Heat-bath dynamics of sequences of 4 letters with forbidden neighbours

Each site of an infinite chain holds one of a, b, c, d. There may be no string dd. All allowed configurations have equal weight. At rate 1 each site is redrawn given all the others. Bound the generator's gap Δ in equilibrium.

All bounds are rounded outwards (lower ones down, upper ones up). The percentage width comes from the printed bounds, as does the percentage after “at least”, which is rounded down.

Minus the generator is H = Σhᵢ, with projectors hᵢ = 1 − (conditional average over site i). In each context, with a dot for that site, the odds of a:b:c:d are
1:1:1:1 in a·a a·b a·c b·a b·b b·c c·a c·b c·c
1:1:1:0 in a·d b·d c·d d·a d·b d·c d·d
The moves connect all fillings of 2 or more sites, so only constants are invariant.

Path coupling gives Δ ≥ κ if a one-site difference between two copies always heals faster, by κ, than it spreads. The same update rule extends to forbidden configurations, so the copies may pass through those. The difference heals at rate 1, and spreads at the total variation by which it shifts a neighbour's law. When the site beyond is a, b, c, d, that is:
difference | either side | worst total
a/b | 0, 0, 0, 0 | 0
a/c | 0, 0, 0, 0 | 0
a/d | 1/4, 1/4, 1/4, 0 | 1/2
b/c | 0, 0, 0, 0 | 0
b/d | 1/4, 1/4, 1/4, 0 | 1/2
c/d | 1/4, 1/4, 1/4, 0 | 1/2
So κ = 1 − 1/2 = 1/2.

H² is H plus anticommutators, and only nearby ones can be negative. They obey {hᵢ,hⱼ} ≥ −c(hᵢ + hⱼ), with c the largest canonical correlation below 1 between the two sites, given the rest. The leading cases, one for each nonzero value:
context | joint weights | c²
a··a | [[1,1,1,1], [1,1,1,1], [1,1,1,1], [1,1,1,0]] | 1/16
So c ≤ 1/4: H² ≥ (1 − 2c)H gives Δ ≥ 1/2.

The transfer matrix on a, b, c, d is [[1,1,1,1], [1,1,1,1], [1,1,1,1], [1,1,1,0]]. From x²(x² − 3x − 3) = 0 its top eigenvalue is (3 + √21)/2, with eigenvector (1, 1, 1, 0.7913). Unrounded, these give P(aa) = 0.0727, P(ab) = 0.0727, P(ac) = 0.0727, P(ad) = 0.0576, P(ba) = 0.0727, P(bb) = 0.0727, P(bc) = 0.0727, P(bd) = 0.0576, P(ca) = 0.0727, P(cb) = 0.0727, P(cc) = 0.0727, P(cd) = 0.0576, P(da) = 0.0576, P(db) = 0.0576, P(dc) = 0.0576, which add up to 1 before rounding.

Upper bounds. A test function Σₓe^(ikx)uₓ gives Δ ≤ f/S, its Dirichlet form over its variance, per site. Below, [w] is 1 where the string w occurs and 0 elsewhere. For u = [d] at k = π, f sums probability × rate × |change|² over one direction of each move that contributes: (d→a) 0.1727 × 1/4 × 1; (d→b) 0.1727 × 1/4 × 1; (d→c) 0.1727 × 1/4 × 1. S is the Fourier sum of the covariances at all distances, and both come from unrounded values. The best few distinct bounds from each length of string, with k the best multiple of π/2 or π/3 for each u:
u | mean | covariance at distance 0, 1, … | k | S | f | Δ ≤
[a] | 0.276 | 0.200, −0.00331, 0.000691 | π | 0.2081 | 0.1982 | 0.953
[d] | 0.173 | 0.143, −0.0298, 0.00622 | π | 0.2182 | 0.1295 | 0.594
[a] − [b] | 0 | 0.552, 0, 0 | 0 | 0.552 | 0.552 | 1
[a] − [d] | 0.103 | 0.438, −0.0530, 0.0111 | π | 0.5718 | 0.4141 | 0.725
[aa] | 0.0727 | 0.0674, 0.0139, −0.000230 | 0 | 0.0949 | 0.135 | 1.43
[ad] | 0.0576 | 0.0542, −0.00331, 0.000691 | π | 0.0626 | 0.0815 | 1.31
Optimizing u on 2, 3, 4 sites (11, 42, 159 parameters, 0.08 s) gives Δ ≤ 0.5935, 0.5886, 0.5886 at k = π.

Lower bounds. Let εₘ be the least nonzero level of m consecutive terms with the worst fixed boundary. Terms more than 1 apart commute, so their products are ≥ 0, and ‖h‖ ≤ 1. Squaring the block and adding its translates, as Knabe did, then gives Δ ≥ (mεₘ − 1)/(m − 1). Gosset and Mozgunov's weights j(m + 1 − j) on the terms give (25/21)(ε₄ − 1/5) at m = 4. A semidefinite program also finds a γ for which H² − γH splits into positive m-term pieces and positive distant products, so Δ ≥ γ.
m | largest matrix | εₘ ≥ | that boundary | Knabe | Gosset–Mozgunov | unknowns in the program | γ | seconds
2 | 15 | 3/4 | a…a | 1/2 | 1/2 | 75 | 0.500 | 0.06
3 | 57 | 0.6817 | a…a | 0.522 | 0.530 | 1377 | 0.5839 | 1
4 | 216 | 0.6505 | a…a | 0.534 | 0.536 | – | not run | 0.2

So 0.5839 ≤ Δ ≤ 0.5886, a width of 0.80% of the upper bound. The level ε₄ exceeds Δ by at least 10%.